Error bounds on the C6–C7 spin correlation in the heptatrienyl radical

The heptatrienyl radical, C₇H₉, is the planar all-trans zigzag CH₂–CH–CH–CH–CH–CH–CH₂, numbered 1 to 7 in that order. Its chain bonds lie in the yz plane at ±30° to +y, with the even atoms towards +z, and all its angles are 120°. Its bonds, and their symmetric copies, are C1–C2 = 1.36, C2–C3 = 1.43, C3–C4 = 1.40 and C–H = 1.09 Å. Ĥ is the Coulomb Hamiltonian of 7 π electrons (44 more are frozen) in 7 orbitals: π₁² π₂² π₃² π₄¹ of Hartree–Fock (ROHF) in cc-pVDZ, and the 3 virtual π combinations closest to the STO-3G space. Its rounded integrals define a finite-basis problem, not the continuum one. Energies are in mEh, with totals counted from E(ROHF) = −270.245 Eh. The spin-averaged Fock levels are π₁ −466 (25% on C4), π₂ −407 (25% each on C2 and C6), π₃ −324 (25% on C4), π₄ −96 (37% each on C3 and C5), π₅ 225 (26% on C4), π₆ 339 (25% each on C2 and C6) and π₇ 415 (24% on C4). Percentages are uncertified weights of orbitals on atoms and, below, of vectors in excitations i → a of the ROHF determinant (only the largest are listed).

ψ is the lowest of 392 ²A₂ states (in C₂v), and A is the C6–C7 spin correlation, the scalar product of the π spins on the two atoms, averaged over its C₂v images. Operators are projected on these states. Atomic orbitals are the valence STO-3G functions, projected on the active orbitals and Löwdin-orthogonalized. Enclose ⟨A⟩ in ψ from the means E, a and standard deviations σ, Δ of Ĥ, A in trial states φ: Ritz vectors in the Hartree–Fock determinant's Krylov spaces. A sharp floor under the second level may be used. Bounds are rounded outwards. Widths are taken from the printed bounds; other table entries, intermediate steps and diagnostics use unrounded values.

As an exception, ratios quoted in the text come from the printed numbers. Bounds on sin θ are rounded up, and the worst-case cos θ down.

On the ²A₂ states, verified factorizations give A₋ = −0.75 ≤ A ≤ A₊ = 0.25. The determinant's Δ² = 0.263² is 16% π₂ π₃ → π₅ π₆, 8.2% π₂ π₃ → π₆ π₇ and 7.9% π₁ π₂ → π₅ π₆, and its σ² = 238² is 11% π₂ π₃ → π₅ π₆, 8.3% π₁ π₃ → π₅ π₇ and 7.4% π₁ → π₇. The second ²A₂ level (41% π₂ → π₄), rounded down, is β = 79. A verified Cholesky factorization of Ĥ − β plus a rank-one term proves that only ψ lies below it (this step needs the whole matrix, and is not timed below).

Write ψ = φ cos θ + χ sin θ, with χ ⊥ φ. Any admixture of levels above β adds to the spread of φ's energy, so (Temple, Eckart) tan θ ≤ σ/(β − E), which for Krylov 2 is 108.3/(79 + 73.7): at worst, sin θ = 0.5786 and cos θ = 0.8156. If B ⪰ 0 has mean b in φ, Cauchy–Schwarz gives ⟨B⟩ ≥ ⟨ψ|B|φ⟩²/b ≥ (b cos θ − Δ sin θ)²/b for a positive bracket (Weinhold). Here a = −0.412 and Δ = 0.2632. For B = A + 0.75 the bracket is 0.338×0.8156 − 0.2632×0.5786 = 0.123, so ⟨A⟩ ≥ −0.75 + 0.123²/0.338 ≈ −0.71. For B = 0.25 − A the bracket is 0.662×0.8156 − 0.2632×0.5786 = 0.388, so ⟨A⟩ ≤ 0.25 − 0.388²/0.662 ≈ 0.03.

The same steps for each trial state, with the milliseconds taken to find it, give:
φ | dimension | ms | E | σ | a | Δ | sin θ ≤ | lower | upper
ROHF | 1 | <0.1 | 0.0 | 238 | −0.306 | 0.263 | 0.949 | A₋ | A₊
Krylov 2 | 2 | 0.3 | −73.7 | 108 | −0.412 | 0.263 | 0.579 | −0.71 | 0.03
Krylov 4 | 4 | 0.4 | −87.6 | 31.3 | −0.435 | 0.269 | 0.185 | −0.54 | −0.31
Krylov 6 | 6 | 0.5 | −88.8 | 11.9 | −0.426 | 0.270 | 0.0710 | −0.465 | −0.384
Krylov 8 | 8 | 0.7 | −89.0 | 6.64 | −0.419 | 0.272 | 0.0395 | −0.441 | −0.396
Krylov 12 | 12 | 0.9 | −89.1 | 0.494 | −0.4169 | 0.272 | 0.00294 | −0.4186 | −0.4153
Krylov 16 | 16 | 1 | −89.1 | 0.0431 | −0.41696 | 0.272 | 0.000257 | −0.41711 | −0.41682

The ROHF value, −0.306447, is first excluded by Krylov 4, and Krylov 16 proves that correlation in this space lowers ⟨A⟩ by 0.11037 to 0.11067. ⟨A⟩ is negative, as Krylov 4 is the first to prove. Since separable states of two orbitals cannot go below −1/4, these two are entangled. The width at Krylov 16 is 0.26% of 0.111, the distance from ROHF's −0.306 to the uncertified true −0.417.

Diagonalization (uncertified) gives E₀ = −89.07 and ⟨A⟩ = −0.416963, and locates the slack. For some of the trial states, the table compares the bound on sin θ that an exact E₀ would allow with the true value, and then shows what the error χ is made of and how much it changes ⟨A⟩:
φ | E − E₀ | Eckart's √((E − E₀)/(β − E₀)) | true sin θ | χ | unsigned cosine of χ and (A − a)φ | linear term, sin 2θ ⟨χ, Aφ⟩ | ⟨A⟩ − a
Krylov 2 | 15 | 0.31 | 0.18 | 64% singles | 0.10 | −0.0097 | −0.0054
Krylov 4 | 1.5 | 0.094 | 0.072 | 79% singles | 0.43 | 0.017 | 0.018
Krylov 6 | 0.30 | 0.043 | 0.038 | 86% singles | 0.42 | 0.0086 | 0.0089
Krylov 8 | 0.057 | 0.019 | 0.013 | 80% singles | 0.33 | 0.0023 | 0.0023
Krylov 12 | 0.00025 | 0.0013 | 0.00070 | 71% singles | 0.11 | −4.2×10⁻⁵ | −4.2×10⁻⁵

At Krylov 4, the bound on sin θ is 2.6 times the truth: it allows for an error only 168 above E₀, while the root-mean-square excitation is 434.

With Krylov 16's sin θ ≤ 0.000257, the same quantity at some other places (* averaged over equivalent places) is bounded too:
place | range | ROHF | a | Δ | lower | upper
C2–C3* | [−0.75, 0.25] | −0.0641 | −0.13348 | 0.262 | −0.13362 | −0.13334
C3–C4* | [−0.5, 0.25] | −0.1685 | −0.26659 | 0.243 | −0.26672 | −0.26646
C1–C3* | [−0.75, 0.25] | 0.018 | 0.07679 | 0.155 | 0.07671 | 0.07688
C1–C4* | [−0.5, 0.25] | −0.019 | −0.06088 | 0.239 | −0.06101 | −0.06075
C1–C5* | [−0.75, 0.25] | 0.018 | 0.05030 | 0.179 | 0.05021 | 0.05040
C1–C6* | [−0.75, 0.25] | −0.0007 | −0.01597 | 0.274 | −0.01611 | −0.01582
C1–C7 | [−0.75, 0.25] | 0.0063 | 0.02778 | 0.280 | 0.02763 | 0.02793

This proves the order C6–C7 < C3–C4 < C2–C3 < C1–C4 < C1–C6 < C1–C7 < C1–C5 < C1–C3.

Varying C3–C4, with new orbitals, Krylov 16 gives:
C3–C4 | β − E | σ | sin θ ≤ | range | a | Δ | lower | upper
1.20 Å | 170 | 0.0579 | 0.000341 | [−0.75, 0.25] | −0.42430 | 0.270 | −0.42449 | −0.42411
1.40 Å | 168 | 0.0431 | 0.000257 | [−0.75, 0.25] | −0.41696 | 0.272 | −0.41711 | −0.41682
1.50 Å | 167 | 0.0502 | 0.000302 | [−0.75, 0.25] | −0.41259 | 0.273 | −0.41276 | −0.41242
1.70 Å | 165 | 0.103 | 0.000623 | [−0.75, 0.25] | −0.40287 | 0.276 | −0.40322 | −0.40252

So ⟨A⟩ rises at each step from 1.20 Å to 1.70 Å.